Frustrating spins 3/2 and 5/2 on a triangular antiprism

Sites 1, 3, 5, 6 have spin s = 5/2; sites 2, 4 have spin s = 3/2. H = Σ J Sᵢ·Sⱼ over 12 bonds:
J = 2 on 1–3, 2–3, 2–5, 3–4, 4–5, 5–6
J = 1 on 1–5, 3–6
J = x on 1–2, 1–4, 2–6, 4–6
As x rises from 0, bound the first point x* at which the ground state's total spin changes.

Bounds are rounded outwards (lower ones down, upper ones up), and the intercepts and slopes of the states' lines are rounded up. Percentages come from the printed bounds.

Write H = A + xB. For x ≤ 0, Lieb–Mattis applies to the sublattices {1,2,4,6} and {3,5}, of spins 2×5/2 + 2×3/2 = 8 and 2×5/2 = 5, so S = 3. Let E be the lowest energy with S = 3, and F that of the other 13 sectors. Certified diagonalization (<0.1 s) gives, at x = 0:
S | multiplets | energy ≥ | slope ⟨B⟩ ≤
0 | 66 | −55.207 | 5.768
1 | 186 | −62.235 | 8.822
2 | 276 | −69.284 | 11.869
3 | 324 | −76.345 | 14.914
4 | 328 | −69.641 | 14.873
5 | 296 | −61.255 | 14.825
6 | 240 | −51.182 | 14.775
The 7 sectors left out have energy ≥ −39.414.

Split B into solvable pieces, with S(…) summing spins:
  S(1,6)·S(2,4) ≥ −3×(5 + 1) = −18
So B ≥ −18. By Weyl, F ≥ −69.641 − 18x while E's state at x = 0 gives E ≤ −76.344 + 14.914x, so x* ≥ 6.703/32.914 ≥ 0.203.

E and F are concave, so they lie above their chords and below their states' lines ⟨A⟩ + x⟨B⟩. The spin holds while one of E's lines is under F's chords, and has changed once one of F's lines is under E's chords. A coarse scan first finds the spin changed at x = 1.5, so start there.
x = 1.5: E ≥ −54.372 with line −72.997 + 12.418x, and F ≥ −58.368 (S = 1) with line −56.656 − 1.14x.
  −76.344 + 14.914x minus F's chord is −6.703 at 0 and 4.395 at 1.5, so x* ≥ 1.5×6.703/11.098 ≥ 0.90.
  −56.656 − 1.14x minus E's chord is 19.689 at 0 and −3.994 at 1.5, so x* ≤ 1.5×19.689/23.683 ≤ 1.25.
x = 1: E ≥ −61.489 with line −76.217 + 14.729x, and F ≥ −60.415 (S = 2) with line −67.068 + 6.654x.
  [0, 1] is safe: at worst, at 1, −61.488 < −60.415.
  −76.217 + 14.729x minus F's chord is −1.073 at 1 and 4.2445 at 1.5, so x* ≥ 1 + 0.5×1.073/5.3175 ≥ 1.100.
  −67.068 + 6.654x minus E's chord is 1.075 at 1 and −2.715 at 1.5, so x* ≤ 1 + 0.5×1.075/3.79 ≤ 1.142.
x = 1.16: E ≥ −59.142 with line −76.071 + 14.595x, and F ≥ −59.363 (S = 2) with line −66.876 + 6.478x.
  −76.071 + 14.595x minus F's chord is −1.061 at 1 and 0.2222 at 1.16, so x* ≥ 1 + 0.16×1.061/1.2832 ≥ 1.1322.
  −66.876 + 6.478x minus E's chord is 1.091 at 1 and −0.21952 at 1.16, so x* ≤ 1 + 0.16×1.091/1.31052 ≤ 1.1332.

So 1.1322 ≤ x* ≤ 1.1332. The width is 0.088% of the lower end, and Weyl's bound reached 18% of that end. To first order in x, S = 0 would cross at (−55.207 + 76.345)/(14.914 − 5.768) ≈ 2.31. Classical spins start to cant near 1.11. Further diagonalization finds a ground state with S = 2 at x = 1.14; S = 1 at x = 1.5; S = 0 at x = 2; S = 2 at x = 3; S = 3 at x = 5 and 10.